Delsarte–Yudin bounds for 22 axes on ℝP² with the Coulomb repulsion 1/r

N = 22 undirected axes in ℝ³ act as classical particles. Two at an angle θ have the distance r = sin θ. The energy E sums 1/r over all 231 pairs, and E₀ is its minimum.

Bounds are rounded outwards (lower ones down, upper ones up). Gaps come from the printed bounds, and shares of the gap are rounded so that they add up.

With t = cos²θ, a pair has f(t) = 1/(1 − t)^(1/2). The zonal polynomials of ℝP² are P₁ = (3t − 1)/2, P₂ = (35t² − 30t + 3)/8, P₃ = (231t³ − 315t² + 105t − 5)/16, P₄ = (6435t⁴ − 12012t³ + 6930t² − 1260t + 35)/128, P₅ = (46189t⁵ − 109395t⁴ + 90090t³ − 30030t² + 3465t − 63)/256, P₆ = (676039t⁶ − 1939938t⁵ + 2078505t⁴ − 1021020t³ + 225225t² − 18018t + 231)/1024, … By the addition theorem, each structure factor S_k = 1 + (1/11) Σ_pairs P_k(t) is a sum of squares. For h = Σ c_k P_k,
E = 242 c₀ − 11 h(1) + Σ_pairs (f − h) + 11 Σ_(k≥1) c_k S_k,
so E₀ ≥ 242 c₀ − 11 h(1) if h ≤ f and c₁, c₂, … ≥ 0.

Where should h touch f? The uniform moments are ⟨t^j⟩ = 1/3, 1/5, 1/7, 1/9, 1/11, 1/13, … If S₁ to S_m vanished, a particle's 21 partners would have Σ t^j = 22⟨t^j⟩ − 1 = 19/3, 17/5, 15/7, 13/9, 1, 9/13, … up to j = m. Rule m, the Gauss or Radau quadrature for these sums, puts w partners at each root t of a polynomial. As f's derivatives are nonnegative, its Hermite interpolant there is an h ≤ f. Each has c_k ≥ 0, and proves E₀ ≥ 11 Σ w f. The last column is the rule's own 1 + Σ w P_(m+1)(t), which no real configuration can make negative. All entries are calculated from the unrounded t and w.
m | polynomial | t (w) | f(t) | lower bound | S_(m+1)
1 | 63t − 19 | 0.302 (21) | 1.197 | 276.4 | −6.5
2 | t(95t − 51) | 0 (9.2), 0.537 (11.8) | 1.000, 1.469 | 291.91 | −4.6
3 | 140t² − 105t + 9 | 0.099 (13.29), 0.651 (7.71) | 1.053, 1.693 | 297.60 | −2.8
4 | t(189t² − 175t + 30) | 0 (5.48), 0.227 (9.57), 0.699 (5.95) | 1.000, 1.138, 1.822 | 299.294 | −0.48
5 | 1617t³ − 1575t² + 315t − 5 | 0.017 (6.69), 0.253 (8.55), 0.703 (5.76) | 1.009, 1.157, 1.836 | 299.400 | 4.6
At m = 6, the rule has a root outside (0, 1). Rule 5 has S₇ = 1.6, S₈ = −2.3, S₉ = 2.3, S₁₀ = −0.34, S₁₁ = 2.1.

For an explicit h of degree 5, round the nodes to 0.02, 0.02, 0.25, 0.25, 0.7, 0.7 (doubled where h is tangent). Calculated unrounded and shown to 5 decimals, f's divided differences are
order 0: 1.01015, 1.01015, 1.1547, 1.1547, 1.82574, 1.82574
order 1: 0.51538, 0.62847, 0.7698, 1.4912, 3.0429
order 2: 0.49168, 0.61448, 1.60312, 3.44822
order 3: 0.53394, 1.45388, 4.10024
order 4: 1.35285, 3.89171
order 5: 3.73361
h = 1.01015 + 0.51538(t − 0.02) + 0.49168(t − 0.02)² + 0.53394(t − 0.02)²(t − 0.25) + 1.35285(t − 0.02)²(t − 0.25)² + 3.73361(t − 0.02)²(t − 0.25)²(t − 0.7)
= 0.99996 + 0.50477t + 0.22224t² + 1.52422t³ − 3.27683t⁴ + 3.73361t⁵
= 1.40573 + 1.17081 P₁ + 0.67921 P₂ + 0.32081 P₃ + 0.11071 P₄ + 0.02069 P₅.
Here f − h = (t − 0.02)²(t − 0.25)²(t − 0.7)² f⁽⁶⁾(ξ)/720 ≥ 0, h(1) = 3.708 and E₀ ≥ 299.39.

Rule 5 violates S₈ ≥ 0. Linear programs go further, with h ≤ f proved in interval arithmetic.
degree | k > 5 held at S_k ≈ 0 | nearest shells t (w) with w ≥ 0.01, uncertified | lower bound | next S_k ≤ −0.002 (k ≤ 20) | seconds
8 | 8 | 0.113 (3.7), 0.275 (6.9), 0.704 (5.71) | 299.415 | S₉ = −0.92 | 0.05
9 | 8, 9 | 0.186 (5.88), 0.314 (3.86), 0.705 (5.67) | 299.422 | S₁₈ = −0.69 | 0.06
18 | 8, 9, 15, 18 | 0.2 (4.34), 0.318 (3.57), 0.705 (5.67) | 299.422 | – | 0.08

The best of 1000 numerical descents has, numerically, the point group Oh and 3 kinds of site (12 + 6 + 4), with t from 0 to 0.731. Its verified energy gives 299.422 ≤ E₀ ≤ 299.554. Random positions average 362.85, so the correlation energy (the amount that the upper bound saves) is 63.30. Relative to the correlation energy, the gap is 37% at degree 1, 12% at 2, 3.1% at 3, 0.41% at 4, 0.24% at 5, 0.22% at 8, 0.21% at 9 and 0.21% at 18.

Of the remaining gap of 0.132, Σ (f − h) supplies 23.6% (all shares are uncertified, and from unrounded values). Here the trial's pairs are assigned to the relaxed optimum's nearest shell in t:
r | partners, relaxed | partners, trial | share of gap
0.543 | 5.67 | 5.45 | 16.0%
0.826 | 3.57 | 3.82 | 7.1%
0.895 | 4.34 | 3.27 | under 0.1%
0.913 | 1.82 | 2.73 | 0.1%
0.995 | 4.00 | 3.27 | 0.4%
1.000 | 1.60 | 2.45 | under 0.1%
The S_k supply 76.4%, with 0.5% from those that the next table leaves out. Forbidding P_k at degree 18 adds the last column to the relative gap. A 0 means zero within the solvers' tolerance.
k | c_k | relaxed S_k | trial S_k | share of gap | loss
1 | 1.18 | 0 | 0 | 0% | 98%
2 | 0.694 | 0 | 0.00014 | 0.8% | 31%
3 | 0.336 | 0 | 0.0028 | 7.8% | 9.7%
4 | 0.123 | 0 | 0.030 | 31.4% | 2.4%
5 | 0.0261 | 0 | 0.15 | 32.6% | 0.068%
6 | 0 | 4.9 | 4.5 | 0% | 0
7 | 0 | 0.37 | 0.45 | 0% | 0
8 | 0.00188 | 0 | 0.21 | 3.3% | 0.023%

No slack term can exceed the gap, so a ground state has every r ≥ 0.37 (by interval bounds on the last f − h; the trial's least is 0.519) and S₁ ≤ 0.132/(11c₁) ≤ 0.011.